A one-dimensional mixture of four Bose gases with contact repulsion

Spinless particles fill an infinite line, with ħ = 1, total density 1 and pair potentials λc δ(x − x′). We bound the ground-state energy per particle, E, at λ = 0.05, 0.1, 0.5 and 2.

Species | Density | Mass | c with A | c with B | c with C | c with D
A (boson) | 0.1 | 1 | 4 | 4 | 0 | 1
B (boson) | 0.4 | 1 | 4 | 5 | 3 | 1
C (boson) | 0.1 | 1 | 0 | 3 | 8 | 3
D (boson) | 0.4 | 1 | 1 | 1 | 3 | 3

Bounds on E and e(γ) are rounded outwards (lower ones down, upper ones up). Gaps come from the printed numbers.

A Lieb–Liniger gas of density n, inverse mass μ and coupling g has the energy density μn³e(γ)/2, with γ = g/(μn). Here e rises from γ at weak coupling to π²/3, and is enclosed from its integral equation, at the unrounded γ. The lowest state of any symmetry is bosonic, so this is a lower bound for any set of species that share μ and g. Split H into such pieces, where the μ's of those that hold a species add to at most its 1/mass, and the g's of those that hold a pair to at most its λc. The pieces' energies add to a lower bound.

λ | Piece | n | μ | g | γ | e(γ) ≥ | Energy
0.05 | BCD | 0.9 | 0.28 | 0.05 | 0.198 | 0.1634 | 0.01668
0.05 | AB | 0.5 | 0.54 | 0.15 | 0.556 | 0.3995 | 0.01348
0.05 | AD | 0.5 | 0.41 | 0.05 | 0.244 | 0.1966 | 0.00504
0.05 | BC | 0.5 | 0.177 | 0.05 | 0.565 | 0.4051 | 0.00448
0.05 | CD | 0.5 | 0.304 | 0.05 | 0.329 | 0.2558 | 0.00486
0.05 | C | 0.1 | 0.239 | 0.25 | 10.5 | 2.342 | 0.00028
So E ≥ 0.0448. Unused coupling: AB 0.05, BC 0.05, CD 0.05.
0.1 | BCD | 0.9 | 0.28 | 0.1 | 0.397 | 0.3008 | 0.03070
0.1 | AB | 0.5 | 0.52 | 0.28 | 1.08 | 0.6762 | 0.02198
0.1 | AD | 0.5 | 0.39 | 0.1 | 0.513 | 0.3738 | 0.00911
0.1 | BC | 0.5 | 0.196 | 0.116 | 1.18 | 0.7259 | 0.00889
0.1 | CD | 0.5 | 0.327 | 0.1 | 0.612 | 0.4325 | 0.00884
0.1 | A | 0.1 | 0.09 | 0.02 | 2.22 | 1.124 | 0.00005
0.1 | B | 0.4 | 0.004 | 0.004 | 2.50 | 1.211 | 0.00016
0.1 | C | 0.1 | 0.197 | 0.484 | 24.6 | 2.816 | 0.00028
So E ≥ 0.0800. Unused coupling: AB 0.12, BC 0.084, CD 0.1.
0.5 | ABD | 0.9 | 0.21 | 0.3 | 1.59 | 0.8973 | 0.0687
0.5 | BCD | 0.9 | 0.13 | 0.196 | 1.68 | 0.9316 | 0.0441
0.5 | AB | 0.5 | 0.37 | 1.1 | 5.95 | 1.911 | 0.0442
0.5 | AD | 0.5 | 0.14 | 0.196 | 2.80 | 1.298 | 0.0114
0.5 | BC | 0.5 | 0.29 | 0.904 | 6.23 | 1.949 | 0.0353
0.5 | CD | 0.5 | 0.52 | 0.804 | 3.09 | 1.376 | 0.0447
0.5 | A | 0.1 | 0.28 | 0.404 | 14.4 | 2.549 | 0.0004
0.5 | C | 0.1 | 0.06 | 2.096 | 349 | 3.252 | 0.0001
So E ≥ 0.248. Unused coupling: AB 0.6, AD 0.004, BC 0.4, BD 0.004, CD 0.5, DD 0.004.
2 | ABD | 0.9 | 0.52 | 2 | 4.27 | 1.638 | 0.3105
2 | AB | 0.5 | 0.15 | 2.4 | 32.0 | 2.915 | 0.0273
2 | BC | 0.5 | 0.33 | 5.58 | 33.8 | 2.934 | 0.0605
2 | CD | 0.5 | 0.48 | 4 | 16.7 | 2.630 | 0.0789
2 | A | 0.1 | 0.33 | 3.6 | 109 | 3.172 | 0.0005
2 | C | 0.1 | 0.19 | 6.42 | 338 | 3.251 | 0.0003
So E ≥ 0.478. Unused coupling: AB 3.6, BB 0.02, BC 0.42, CD 2.

From above, a group of species shares one Lieb–Liniger wavefunction, with μ averaged over its particles and g over its pairs. Groups that overlap are independent, and add the mean field λc n n′ for each two of their species. Separate domains divide the line; n is then the density inside one, and its energy is weighted by its share.

λ | Group | Domain (share) | n | μ | g | γ | e(γ) ≤ | Energy
0.05 | A | 1 (0.21) | 10/21 | 1 | 0.2 | 0.420 | 0.3159 | 0.00358
0.05 | C | 1 (0.21) | 10/21 | 1 | 0.4 | 0.840 | 0.5583 | 0.00633
0.05 | B | 2 (0.79) | 40/79 | 1 | 0.25 | 0.494 | 0.3622 | 0.01857
0.05 | D | 2 (0.79) | 40/79 | 1 | 0.15 | 0.296 | 0.2335 | 0.01197
Mean field adds 0.01013, so E ≤ 0.0506.
0.1 | A | 1 (0.21) | 10/21 | 1 | 0.4 | 0.840 | 0.5583 | 0.00633
0.1 | C | 1 (0.21) | 10/21 | 1 | 0.8 | 1.68 | 0.9336 | 0.01059
0.1 | B | 2 (0.79) | 40/79 | 1 | 0.5 | 0.988 | 0.6331 | 0.03246
0.1 | D | 2 (0.79) | 40/79 | 1 | 0.3 | 0.593 | 0.4215 | 0.02161
Mean field adds 0.02025, so E ≤ 0.0913.
0.5 | A | 1 (0.19) | 10/19 | 1 | 2 | 3.80 | 1.543 | 0.0214
0.5 | C | 1 (0.19) | 10/19 | 1 | 4 | 7.60 | 2.107 | 0.0292
0.5 | B | 2 (0.81) | 40/81 | 1 | 2.5 | 5.06 | 1.780 | 0.0868
0.5 | D | 2 (0.81) | 40/81 | 1 | 1.5 | 3.04 | 1.362 | 0.0664
Mean field adds 0.0988, so E ≤ 0.303.
2 | A | 1 (0.17) | 10/17 | 1 | 8 | 13.6 | 2.5138 | 0.04349
2 | C | 1 (0.17) | 10/17 | 1 | 16 | 27.2 | 2.8571 | 0.04943
2 | B | 2 (0.83) | 40/83 | 1 | 10 | 20.8 | 2.7418 | 0.12736
2 | D | 2 (0.83) | 40/83 | 1 | 6 | 12.5 | 2.4586 | 0.11420
Mean field adds 0.38554, so E ≤ 0.721.

Method | λ = 0.05 | λ = 0.1 | λ = 0.5 | λ = 2
E ≥, pieces of one species (0.05 s per λ) | 0.0245 | 0.0423 | 0.114 | 0.175
E ≥, pieces of up to two species (0.09 s) | 0.0409 | 0.0735 | 0.221 | 0.402
E ≥, pieces of up to three species (0.1 s) | 0.0448 | 0.0800 | 0.248 | 0.478
E ≥, pieces of up to four species (0.1 s) | 0.0448 | 0.0800 | 0.248 | 0.478
E ≤, all independent | 0.0546 | 0.1024 | 0.415 | 1.376
E ≤, one group | 0.0557 | 0.1041 | 0.389 | 0.901
E ≤, all apart | 0.0868 | 0.1586 | 0.537 | 1.077
E ≤, best grouping | 0.0506 | 0.0913 | 0.303 | 0.721
best gap/upper bound | 11% | 12% | 18% | 34%